Bottom of the lowest band, from local energies, in a hexagonal lattice with space group P6̄c2

A particle in the infinite continuum has H = −∇² + V, where

V = 0.2 C₁ − 0.2 C₂
C₁ = sin x − sin y − sin(x − y)
C₂ = [sin(2x − y) − sin(x − 2y) − sin(x + y)] sin z

The coordinates are the phases bᵢ·r of the cell's reciprocal basis, so ∇² = ∂x² + ∂x∂y + ∂y² + 1.5∂z², with energies in units of ħ²b₁²/2m. Reciprocal vectors G = (h, j, l) have integer entries, and |G|² = h² + hj + j² + 1.5l². Bound the least energy E₀, which is measured from V's mean.

Bounds are rounded outwards (lower ones down, upper ones up). Percentages come from the printed numbers.

Term by term V ≥ −(0.2×3 + 0.2×3) = −1.2, and subdividing the cell proves V ≥ v = −0.583. To improve on E₀ ≥ −0.583, write H = (∇ + ∇S)†·(∇ + ∇S) + ε, with S real and periodic. Here ε = V + ∇²S − |∇S|² is the local energy of exp(−S). The first term is nonnegative and annihilates exp(−S), so min ε ≤ E₀ ≤ max ε (Barta).

Build S from C₁ and C₂. Each symmetrized wave C below has −∇²C = tC, so its coefficient in ∇Cᵢ·∇Cⱼ is that in CᵢCⱼ times (tᵢ + tⱼ − t)/2.

wave | t | size at most
C₁ | 1 | 3
C₂ | 4.5 | 3
C₃ = cos x + cos y + cos(x − y) | 1 | 3
C₄ = cos(2x − y) + cos(x − 2y) + cos(x + y) | 3 | 3
C₅ = cos 2x + cos 2y + cos(2x − 2y) | 4 | 3
C₆ = cos 2z | 6 | 1
C₇ = [cos(3x − 2y) − cos(3x − y) − cos(2x − 3y) + cos(2x + y) + cos(x − 3y) − cos(x + 2y)] sin z | 8.5 | 6
C₈ = cos 3x + cos 3y + cos(3x − 3y) | 9 | 3
C₉ = [cos(2x − y) + cos(x − 2y) + cos(x + y)] cos 2z | 9 | 3
C₁₀ = cos(4x − 2y) + cos(2x − 4y) + cos(2x + 2y) | 12 | 3
C₁₁ = [cos 3x + cos 3y + cos(3x − 3y)] cos 2z | 15 | 3
C₁₂ = [cos(4x − 2y) + cos(2x − 4y) + cos(2x + 2y)] cos 2z | 18 | 3

C₁² = 3/2 − C₃ + C₄ − (1/2) C₅, so |∇C₁|² = 3/2 − (1/2) C₃ − (1/2) C₄ + (1/2) C₅
C₁C₂ = (1/2) C₇, so ∇C₁·∇C₂ = −(3/4) C₇
C₂² = 3/4 − (1/2) C₄ − (3/4) C₆ + (1/2) C₈ + (1/2) C₉ − (1/4) C₁₀ − (1/2) C₁₁ + (1/4) C₁₂, so |∇C₂|² = 27/8 − (3/2) C₄ − (9/8) C₆ + (3/8) C₁₀ + (3/2) C₁₁ − (9/8) C₁₂

For S = s₁C₁ + s₂C₂, ε has mean −1.5 s₁² − 3.375 s₂², and its terms include C₁ times 0.2 − s₁ and C₂ times −0.2 − 4.5 s₂.

The coefficients 0.2 and −2/45 would make ∇²S cancel V. Tuned for a term-by-term estimate, S = 0.2 C₁ − 0.044 C₂ gives
ε = −0.066534 − 0.002 C₂ + 0.02 C₃ + 0.022904 C₄ − 0.02 C₅ + 0.002178 C₆ − 0.0132 C₇ − 0.000726 C₁₀ − 0.002904 C₁₁ + 0.002178 C₁₂.
The waves add up to at most 0.29352 in size, so E₀ ≥ −0.3601.

Tuned for the true minimum, S = 0.16 C₁ − 0.04 C₂ gives
ε = −0.0438 + 0.04 C₁ − 0.02 C₂ + 0.0128 C₃ + 0.0152 C₄ − 0.0128 C₅ + 0.0018 C₆ − 0.0096 C₇ − 0.0006 C₁₀ − 0.0024 C₁₁ + 0.0018 C₁₂.
Subdivision proves −0.1409 ≤ ε ≤ 0.104 everywhere.

Since min ε is concave in S, it can be maximized numerically, and then proved by subdivision. The listed waves join S in order of their terms' sizes in the last ε above. The shortfall is measured from the upper end of −0.0657838 ≤ E₀ ≤ −0.0657837, which Ritz's method and a Schur complement give in 606 fully symmetric functions (the ground state is positive, so it has that symmetry).

waves in S | rounded coefficients of C₁, C₂ | E₀ ≥ | relative shortfall | time
C₁ and C₂ | 0.16, −0.040 | −0.1406 | 114% | 0.1 s
+ C₄, C₇ | 0.17, −0.042 | −0.1272 | 93% | 0.7 s
+ C₃, C₅, C₁₁ | 0.19, −0.044 | −0.0855 | 30% | 1.3 s
+ C₆, C₈, C₉, C₁₀, C₁₂ | 0.19, −0.044 | −0.0749 | 14% | 0.8 s
+ 12 more from the previous row's ε | 0.19, −0.044 | −0.0702 | 6.7% | 1.1 s

Second-order perturbation theory gives −0.2²×(3/2)/1 − 0.2²×(3/4)/4.5 ≈ −0.06667, which is provably too low, by about 1.3% of |E₀|.

Scale V by λ, and compare the first row's bound and relative shortfall with those of the Schur complement on the 7 functions of least t, which lowers λV among the rest to a floor proved afresh for each λ. Barta's bounds use the unrounded coefficients.

λ | E₀ at most | floor of λV | rounded coefficients in S | Barta | Schur
0.25 | −0.0041635144 | −0.146 | 0.049, −0.011 | −0.01116 (168%) | −0.0041635225 (0.00019%)
1 | −0.0657837 | −0.583 | 0.16, −0.040 | −0.1406 (114%) | −0.0657913 (0.012%)
4 | −0.8424 | −2.33 | 0.38, −0.12 | −1.100 (31%) | −0.8460 (0.43%)
16 | −5.70 | −9.32 | 0.83, −0.37 | −6.17 (8.2%) | −6.15 (7.9%)

The Schur bound is the higher at each of these depths.